A particle on an open ladder of three rungs with one lead

A particle hops with amplitude −1 along the bonds 1–2, 1–3, 2–4, 3–4, 3–5, 4–6, 5–6, and along semi-infinite chains: one at site 1. The graph's sites have energies ε, and the chains' sites 0. Is the bottom of the spectrum, E₀, a bound state below the band edge −2?
  (a) ε = (0, 1, 0, 0, 1, 0)
  (b) ε = (0, 0, −1, 1, 1, 0)
  (c) ε = (0, 0, 0, 0, 0, 0)
  (d) ε = (0, 1, 0, −1, 0, 0)

Bounds are rounded outwards (lower ones down, upper ones up). Percentages come from the rounded numbers as printed.

(a) No hopping is positive, so for any positive ψ, H minus the ratios Hψ/ψ is a sum of squares. The least ratio is therefore a lower bound, even if ψ is not normalizable. Let ψ change by a factor x with each step out along a chain, where the ratio is then −x − 1/x. With x = 3/5 and ψ = (26, 16, 29, 27, 15, 18), Hψ on the graph is
  −16 − 29 − 78/5 = −303/5, 16 − 26 − 27 = −37, −26 − 27 − 15 = −68, −16 − 29 − 18 = −63, 15 − 29 − 18 = −32, −27 − 15 = −42
The least ratio is −68/29 there and −34/15 outside, so E₀ ≥ −68/29 ≥ −2.3449.

For an upper bound, take x = 4/7 and ψ = (7, 4, 8, 7, 4, 5). A chain at site i has the amplitudes ψᵢx, ψᵢx², …, which add ψᵢ²x²/(1 − x²) to the squared norm and −2ψᵢ²x/(1 − x²) to the energy. Over the chains Σψᵢ² = 49, so ⟨H⟩ = [−2(28 + 56 + 28 + 56 + 32 + 35 + 20) + 16 + 16 − 49·(56/33)]/[219 + 49·(16/33)] ≤ −2.3115. As that is below −2, the particle binds.

Hence −2.3449 ≤ E₀ ≤ −2.3115, a gap of 11% of the trial state's binding energy (2.3115 − 2 = 0.3115). Numerically (uncertified) E₀ ≈ −2.3146, so the lower bound has 91% of the slack.

(b) With x = 1/2 and ψ = (18, 12, 26, 13, 10, 9), Hψ is
  −12 − 26 − 9 = −47, −18 − 13 = −31, −26 − 18 − 13 − 10 = −67, 13 − 12 − 26 − 9 = −34, 10 − 26 − 9 = −25, −13 − 10 = −23
The least ratio is −34/13 there and −5/2 outside, so E₀ ≥ −34/13 ≥ −2.6154.

For an upper bound, take x = 1/2 and ψ = (6, 4, 8, 4, 3, 3). Over the chains Σψᵢ² = 36, so ⟨H⟩ = [−2(24 + 48 + 16 + 32 + 24 + 12 + 9) − 64 + 16 + 9 − 36·(4/3)]/[150 + 36·(1/3)] = −139/54 ≤ −2.5740. As that is below −2, the particle binds.

Hence −2.6154 ≤ E₀ ≤ −2.5740, a gap of 7.2% of the trial state's binding energy (2.574 − 2 = 0.574). Numerically E₀ ≈ −2.5779, so the lower bound has 91% of the slack.

(c) With x = 1/2 and ψ = (26, 22, 30, 29, 20, 20), Hψ is
  −22 − 30 − 13 = −65, −26 − 29 = −55, −26 − 29 − 20 = −75, −22 − 30 − 20 = −72, −30 − 20 = −50, −29 − 20 = −49
The least ratio is −5/2 there and −5/2 outside, so E₀ ≥ −5/2 = −2.5.

For an upper bound, take x = 1/2 and ψ = (8, 7, 9, 9, 6, 6). Over the chains Σψᵢ² = 64, so ⟨H⟩ = [−2(56 + 72 + 63 + 81 + 54 + 54 + 36) − 64·(4/3)]/[347 + 64·(1/3)] = −2752/1105 ≤ −2.4904. As that is below −2, the particle binds.

Hence −2.5 ≤ E₀ ≤ −2.4904, a gap of 2.0% of the trial state's binding energy (2.4904 − 2 = 0.4904). Numerically E₀ ≈ −2.49135, so the lower bound has 90% of the slack.

(d) With x = 4/9 and ψ = (15, 12, 22, 29, 14, 16), Hψ is
  −12 − 22 − 20/3 = −122/3, 12 − 15 − 29 = −32, −15 − 29 − 14 = −58, −29 − 12 − 22 − 16 = −79, −22 − 16 = −38, −29 − 14 = −43
The least ratio is −79/29 there and −97/36 outside, so E₀ ≥ −79/29 ≥ −2.7242.

For an upper bound, take x = 4/9 and ψ = (4, 3, 6, 8, 4, 4). Over the chains Σψᵢ² = 16, so ⟨H⟩ = [−2(12 + 24 + 24 + 48 + 24 + 32 + 16) + 9 − 64 − 16·(72/65)]/[157 + 16·(16/65)] = −2557/951 ≤ −2.6887. As that is below −2, the particle binds.

Hence −2.7242 ≤ E₀ ≤ −2.6887, a gap of 5.2% of the trial state's binding energy (2.6887 − 2 = 0.6887). Numerically E₀ ≈ −2.6942, so the lower bound has 85% of the slack.